The 5pπ level of BLi⁷⁺ at R = 8 bohr

An electron in ℝ³ has H = −½Δ − 5/r_A − 3/r_B in atomic units, with A and B fixed 8 apart. In ξ = (r_A+r_B)/8 and η = (r_B−r_A)/8, 5pπ has axial angular momentum m = 1, 3 nodes in ξ and no node in η. We enclose the 5pπ eigenvalue E.

Bounds are rounded outwards (lower ones down, upper ones up). Gaps and percentages come from the printed numbers, unless stated otherwise.

At R = 0 the level is the 5p state of charge 8, at −32/25. At large R, 5pπ becomes A's n = 5 parabolic state with n₁ = 3, n₂ = 0, at −1/2.

With E = −(1/32)p², 2r_Ar_B(H−E) splits into
X = −∂(ξ²−1)∂ + 1/(ξ²−1) + p²(ξ²−1) − 64ξ on ξ > 1 and Y = −∂(1−η²)∂ + 1/(1−η²) + p²(1−η²) − 16η on |η| < 1.
Let α be X's fourth eigenvalue, and β Y's lowest. Both grow with p, and they cancel at the p of 5pπ. So any p and λ with α ≥ λ ≥ −β prove E ≥ −(1/32)p², and the reverse inequalities prove the reverse.

For a lower bound take p = 4.9 and λ = −4.2, and put ν = 64/2p = 320/49 and x = 9.8(ξ−1). Expand in Laguerre functions, f = √x e^(−x/2) Σ cₖLₖ⁽¹⁾(x), whose squared norms go as the binomials C(k+1,1). X is the diagonal 19.6(k+1) − ν(ν−1) − 64, plus D†D with D = x d/dx + x/2 − 271/49, minus 4.9/(x+19.6). D†D is a sum of squares that link neighbouring k. The last term is −1/4 plus more squares, since f²x/(x+19.6) is the minimum of (f−d)² + xd²/19.6 over a second series d with coefficients dₖ. Dropping the squares that reach k ≥ 5 can only lower X + 4.2. It leaves a diagonal tail ≥ 21.4 and this form, exact in the proof and rounded here:
−76.57c₀² − 113.9c₁² − 112.1c₂² − 71.07c₃² + 9.159c₄² + (5.031c₀ + 2c₁)² + 2(4.031c₁ + 3c₂)² + 3(3.031c₂ + 4c₃)² + 4(2.031c₃ + 5c₄)² + 0.25(c₀ − d₀)² + 0.5(c₁ − d₁)² + 0.75(c₂ − d₂)² + (c₃ − d₃)² + 1.25(c₄ − d₄)² + 0.02551(d₀ − d₁)² + 0.07653(d₁ − d₂)² + 0.1531(d₂ − d₃)² + 0.2551(d₃ − d₄)².
Gaussian elimination, here and below on the exact form, gives the pivots 0.276 (d₀), −51.2 (c₀), 0.600 (d₁), −75.4 (c₁), 0.970 (d₂), −58.7 (c₂), 1.38 (d₃), 16.1 (c₃), 1.46 (d₄), 7.79 (c₄). Each negative one counts an eigenvalue under λ, and with 3 negative pivots, α ≥ −4.2.

On series Σ (2l+1)uₗPₗ⁽¹⁾(η) of associated Legendre functions, Y − 4.2 has the form Σ C(l+1,2)[(2l+1)(l²+l−20.2)uₗ² + 16(l+2)(uₗ−uₗ₊₁)² + 24.01(l+2)(l+3)(uₗ−uₗ₊₂)²/(2l+3)]. Dropping the squares that reach l ≥ 7 leaves a tail ≥ 35.8 and this symmetric 6×6 band matrix:
l | diagonal | to l+1 | to l+2 | pivot
1 | 51.02 | −48 | −57.62 | 51.0
2 | 232.8 | −192 | −205.8 | 188
3 | 865.4 | −480 | −480.2 | 477
4 | 2545 | −960 | −916.7 | 1140
5 | 4737 | −1680 | – | 1676
6 | 8548 | – | – | 2229
With no negative pivot, β ≥ 4.2 and E ≥ −(1/32)(4.9)² ≥ −0.751.

For an upper bound keep every square, but set the coefficients with k ≥ 5 or l ≥ 7 to zero, which can only raise α and β. At p = 4.85, λ = −5 and ν = 640/97, X + 5 gives
−76.78c₀² − 114.8c₁² − 114.0c₂² − 74.34c₃² + 4.076c₄² + (5.098c₀ + 2c₁)² + 2(4.098c₁ + 3c₂)² + 3(3.098c₂ + 4c₃)² + 4(2.098c₃ + 5c₄)² + 5(1.098c₄)² + 0.25(c₀ − d₀)² + 0.5(c₁ − d₁)² + 0.75(c₂ − d₂)² + (c₃ − d₃)² + 1.25(c₄ − d₄)² + 0.02577(d₀ − d₁)² + 0.07732(d₁ − d₂)² + 0.1546(d₂ − d₃)² + 0.2577(d₃ − d₄)² + 0.3866d₄²,
with pivots 0.276 (d₀), −50.8 (c₀), 0.601 (d₁), −75.1 (c₁), 0.972 (d₂), −59.0 (c₂), 1.39 (d₃), 14.9 (c₃), 1.84 (d₄), −7.34 (c₄), so α < −5. Y − 5 gives Σ C(l+1,2)[(2l+1)(l²+l−21)uₗ² + 16(l+2)(uₗ−uₗ₊₁)² + 23.5225(l+2)(l+3)(uₗ−uₗ₊₂)²/(2l+3)], which is about −124 at (u₁, u₂, u₃, u₄, u₅, u₆) = (21, 14, 7, 3, 1, 0). So β < 5 and E < −0.735.

Keeping N Laguerre and L Legendre terms, and tuning p, gives these bounds on E. The spreads are the distances between the two bounds on α, and on β, at the true p.
N | L | α spread | β spread | lower | upper | gap/(−E) | time
0 | 0 | – | – | −1.21 | none | – | 5 ms
5 | 2 | 0.1 | 24 | −0.945 | −0.664 | 38% | 8 ms
5 | 4 | 0.1 | 8 | −0.820 | −0.729 | 12% | 10 ms
5 | 6 | 0.1 | 0.5 | −0.7463 | −0.7392 | 0.96% | 7 ms
6 | 8 | 9×10⁻⁶ | 0.008 | −0.740577 | −0.740492 | 0.011% | 9 ms
6 | 10 | 9×10⁻⁶ | 5×10⁻⁵ | −0.74049804 | −0.74049740 | 8.6×10⁻⁵% | 8 ms
8 | 12 | 7×10⁻¹⁰ | 2×10⁻⁷ | −0.7404974772 | −0.7404974755 | 2.3×10⁻⁷% | 10 ms
The first row, with no squares, solves 16p + 32/p − 1024/p² = 78.25. With long cuts but one whole group of squares omitted, the bound is −0.916 without D†D (24% too low), −0.866 without p²(1−η²) (17% too low), −0.781 without 16(1−η) (5.5% too low) and −0.74113 without the differences of the dₖ (0.085% too low).

Uncertified, the eigenfunctions of X and Y for 5pπ have ⟨ξ⟩ = 1.791, ⟨ξ²⟩ = 3.669, ⟨η⟩ = 0.799 and ⟨η²⟩ = 0.658. So ⟨1/r_A⟩ = (1/4)(1.791 + 0.799)/(3.669 − 0.658) = 0.215, ⟨1/r_B⟩ = (1/4)(1.791 − 0.799)/(3.669 − 0.658) = 0.0824. Their unrounded values give ⟨−½Δ⟩ = 0.582 and, by the virial theorem, dE/dR = 0.020.

Changing B's charge at R = 8, cuts that reach a gap of 0.01% before rounding give:
Z_B | p | N | L | E
0 | 4.0 | 5 | 9 | [−0.50003, −0.49998]
0.75 | 4.2 | 5 | 9 | [−0.55888, −0.55885]
1.5 | 4.4 | 6 | 9 | [−0.61858, −0.61856]
2.25 | 4.7 | 6 | 9 | [−0.67913, −0.67911]
3 | 4.9 | 6 | 9 | [−0.74051, −0.74049]
3.75 | 5.1 | 6 | 8 | [−0.80282, −0.80273]
4.5 | 5.3 | 6 | 9 | [−0.86594, −0.86589]